Building the Kantorovich potential of four electrons on 8 sites of a triangular lattice

A finite lattice model has four electrons, at most one per site. Along two unit vectors at 60°, the sites are A (1,0), B (2,0), C (0,1), D (1,1), E (0,2), F (1,2), G (2,2), H (1,3):

   A B
  C D
   E F G
      H

The gate-screened pair energy 100(1/r − 1/√(r² + 9)) is rounded to w = 68, 29, 22, 13, 10 at squared distances r² = 1, 3, 4, 7, 9. The mean occupations are ρ = A 0.75, B 0.75, C 0.75, D 0.2, E 0.2, F 0.45, G 0.7, H 0.2. A plan is a mixture of configurations (lists of occupied sites) with these means, and V is the least mean repulsion of any plan. No quantum state with these occupations has less.

The pair energies are
   B  C  D  E  F  G  H
A 68 68 68 29 22 13 10
B    29 68 22 29 22 13
C       68 68 29 13 13
D          68 68 29 22
E             68 22 29
F                68 68
G                   68

Given any potential u on the sites, call a configuration's repulsion minus its sum of u its net energy. If c is the lowest of the 70 net energies, averaging gives V ≥ c + Σ u_i ρ_i. Start from the Hartree potential Σ_{j≠i} w_ij ρ_j, rounded: u = A 142, B 122, C 125, D 222, E 155, F 148, G 90, H 115. The lowest is ADEH, with c = 226 − 142 − 222 − 155 − 115 = −408, so V ≥ −408 + 519.75 = 111.75.

If every lowest configuration has at most k electrons in a set S, but ρ(S) > k, raising u on S by δ gains δ(ρ(S) − k), until a fuller configuration ties. Each step scans many sets for an S with a large gain. It lists the configurations that are lowest, then one that ties with them soonest and its present net energy.
1. S = ABCFG has ρ = 3.4 but gets 1 from ADEH. ADEG has 2 there, at 229 − 142 − 222 − 155 − 90 = −380, so δ = 28. Now u = (170, 150, 153, 222, 155, 176, 118, 115), c = −436, V ≥ 178.95.
2. S = ABCG has ρ = 2.95 but gets at most 2 from ADEG, ADEH. ABEG has 3 there, at 176 − 170 − 150 − 155 − 118 = −417, so δ = 19. Now u = (189, 169, 172, 222, 155, 176, 137, 115), c = −474, V ≥ 197.
3. S = AC has ρ = 1.5 but gets 1 from ABEG, ADEG. ABCF has 2 there, at 245 − 189 − 169 − 172 − 176 = −461, so δ = 13. Now u = (202, 169, 185, 222, 155, 176, 137, 115), c = −487, V ≥ 203.5.
4. S = H has ρ = 0.2 but gets none from ABCF, ABEG, ACDG, ACFG, ADEG. BCDH has 1 there, at 213 − 169 − 185 − 222 − 115 = −478, so δ = 9. Now u = (202, 169, 185, 222, 155, 176, 137, 124), c = −487, V ≥ 205.3.
5. S = ABCGH has ρ = 3.15 but gets at most 3 from ABCF, ABEG, ACDG, ACFG, ADEG, BCDH. ABCG has 4 there, at 213 − 202 − 169 − 185 − 137 = −480, so δ = 7. Now u = (209, 176, 192, 222, 155, 176, 144, 131), c = −508, V ≥ 206.35.
6. S = BFGH has ρ = 2.1 but gets at most 2 from ABCF, ABCG, ABEG, ACDG, ACFG, BCDH. BCFG has 3 there, at 190 − 176 − 192 − 176 − 144 = −498, so δ = 10. Now u = (209, 186, 192, 222, 155, 186, 154, 141), c = −528, V ≥ 207.35.
7. S = ABDFGH has ρ = 3.05 but gets 3 from ABCF, ABCG, ABEG, ACFG, BCDH, BCFG. ADGH has 4 there, at 210 − 209 − 222 − 154 − 141 = −516, so δ = 12. Now u = (221, 198, 192, 234, 155, 198, 166, 153), c = −564, V ≥ 207.95.

The lowest configurations can now be mixed into ρ, and such a plan attains the bound:
probability | configuration | repulsion | sum of u
0.2 | ABEG | 68 + 29 + 13 + 22 + 22 + 22 = 176 | 740
0.2 | ACFG | 68 + 22 + 13 + 29 + 13 + 68 = 213 | 777
0.15 | ABCF | 68 + 68 + 22 + 29 + 29 + 29 = 245 | 809
0.15 | ABCG | 68 + 68 + 13 + 29 + 22 + 13 = 213 | 777
0.15 | BCDH | 29 + 68 + 13 + 68 + 13 + 22 = 213 | 777
0.1 | BCFG | 29 + 29 + 22 + 29 + 13 + 68 = 190 | 754
0.05 | ADGH | 68 + 13 + 10 + 29 + 22 + 68 = 210 | 774
Hence V = 0.2·176 + 0.2·213 + 0.15·245 + 0.15·213 + 0.15·213 + 0.1·190 + 0.05·210 = 207.95, which is 52.11 below the mean field, Σ_{i<j} w_ij ρ_i ρ_j ≈ 260.06. Relative to that 52.11, the gap was 185% initially, 21% after step 2, 5.1% after step 4 and 1.2% after step 6.

A state with this density exceeds V by its mean net energy above c. The next configurations are ABCH (1 above), ABFG (3 above), BCDG (3 above), ABFH (4 above), BCFH (4 above) and ABDH (7 above). So any state with this density, quantum or classical, whose repulsion is at most 208.05 has at least 90% of its probability on the seven lowest ones.